Certified correlations of the spin-(½, 1) XX bond-alternating chain with a staggered field along z

Each cell n ∈ ℤ has spins aₙ and bₙ of lengths ½ and 1 (ħ = 1), and

H = Σₙ [−(aˣₙbˣₙ + aʸₙbʸₙ) + bˣₙaˣₙ₊₁ + bʸₙaʸₙ₊₁ + 0.25 aᶻₙ − 0.25 bᶻₙ].

Bound the mean of O = bᶻₙ, averaged over n, in every ground state, and then other correlations.

Bounds, including those on probabilities, are rounded outwards (lower ones down, upper ones up). Widths and probabilities come from the printed bounds.

The spectrum of O runs from −1 to 1. A matrix-product state of bond dimension χ = 48 has energy at most U = −1.21 per cell. A ground state of H is a trial state for H + tΣₙO, so if that operator's energy is at least L(t), then t⟨O⟩ ≥ L(t) − U.

For t = 0.25, that operator is the sum of the translates of

K = −(aˣ₂bˣ₂ + aʸ₂bʸ₂) + bˣ₁aˣ₂ + bʸ₁aʸ₂ + 0.25 aᶻ₂.

The lowest sectors of K begin at −1.008 for total Sᶻ = −3/2, −√97/8 ≈ −1.2311 for −½, −√97/8 ≈ −1.2311 for ½ and −1.008 for 3/2. So ⟨O⟩ ≥ (−1.232 + 1.21)/0.25 ≥ −0.088.

For t = −0.25, take

K = −0.61 (aˣ₂bˣ₂ + aʸ₂bʸ₂) − 0.39 (aˣ₃bˣ₃ + aʸ₃bʸ₃) + 0.39 (bˣ₁aˣ₂ + bʸ₁aʸ₂) + 0.61 (bˣ₂aˣ₃ + bʸ₂aʸ₃) + 0.125 aᶻ₂ + 0.125 aᶻ₃ − 0.07 bᶻ₁ − 0.36 bᶻ₂ − 0.07 bᶻ₃.

The lowest sectors of K begin at −1.292 for total Sᶻ = 0, −1.355 for 1 and −1.356 for 2. So ⟨O⟩ ≤ (−1.356 + 1.21)/(−0.25) ≤ 0.584.

Averaged over translations, any state's density matrix on the consecutive sites b₁, a₂, b₂, a₃, b₃, a₄, b₄ (written b₁…b₄) has equal marginals on its first and last five spins. Minimizing the energy over all such matrices, at round values of t picked with hindsight from the optimization below, gives:

t | L(t) | ⟨O⟩
−0.5 | −1.509 | ≤ 0.598
−0.2 | −1.3107 | ≤ 0.504
−0.1 | −1.2622 | ≤ 0.522
0.1 | −1.1989 | ≥ 0.111
0.2 | −1.1840 | ≥ 0.130
0.5 | −1.210 | ≥ 0.000

With t optimized for each side, and shown rounded, the interval closes as follows. Each row rests on separate certificates, which are not printed. Widths are fractions of the operator's spectral range.

best cluster tried of each length, by L(0) | L(0) | best t (lower, upper) | ⟨O⟩ | width | time
b₁a₂b₂ | −1.302 | 0.25, −0.1897 | −0.085 to 0.775 | 43% | 0.06 s
a₁…b₂ | −1.260 | 0.386, −0.58 | −0.045 to 0.691 | 37% | 0.1 s
b₁…b₃ | −1.242 | 0.205, −0.2066 | 0.038 to 0.578 | 27% | 0.2 s
a₁…b₃ | −1.237 | 0.206, −0.123723 | 0.094 to 0.536 | 22% | 0.5 s
b₁…b₄ | −1.226 | 0.1749, −0.1713 | 0.132 to 0.487 | 18% | 5 s

Without any U, b₁…b₄ allows −1 to 1; with U = −1.038 (χ = 1), −0.338 to 0.836; with U = −1.199 (χ = 2), 0.075 to 0.551; with U = −1.2081 (χ = 4), 0.121 to 0.498.

The same method bounds other means. The last two columns, from the density matrix that gives L(0) and from the trial state, are uncertified.

operator | spectral range | proved on b₁…b₄ | width | at L(0) | trial state
aˣₙbˣₙ + aʸₙbʸₙ | 1.414 | 0.482 to 0.621 | 9.8% | 0.560 | 0.552
bˣₙaˣₙ₊₁ + bʸₙaʸₙ₊₁ | 1.414 | −0.621 to −0.482 | 9.8% | −0.560 | −0.552
aᶻₙ | 1 | −0.170 to −0.004 | 17% | −0.088 | −0.092
bᶻₙ | 2 | 0.132 to 0.487 | 18% | 0.338 | 0.331
(bᶻₙ)² | 1 | 0.412 to 0.614 | 20% | 0.521 | 0.528
aᶻₙbᶻₙ | 1 | −0.203 to −0.085 | 12% | −0.145 | −0.145
aᶻₙaᶻₙ₊₁ | 0.5 | −0.024 to 0.042 | 13% | 0.009 | 0.009
aˣₙaˣₙ₊₁ + aʸₙaʸₙ₊₁ | 1 | −0.248 to −0.163 | 8.5% | −0.209 | −0.200
bᶻₙbᶻₙ₊₁ | 2 | −0.085 to 0.206 | 15% | 0.055 | 0.068

These averages over n have consequences. The spin bₙ has z component 0 with mean probability 38.6 to 58.8%. The signs of ⟨aᶻₙaᶻₙ₊₁⟩ and ⟨bᶻₙbᶻₙ₊₁⟩ stay open.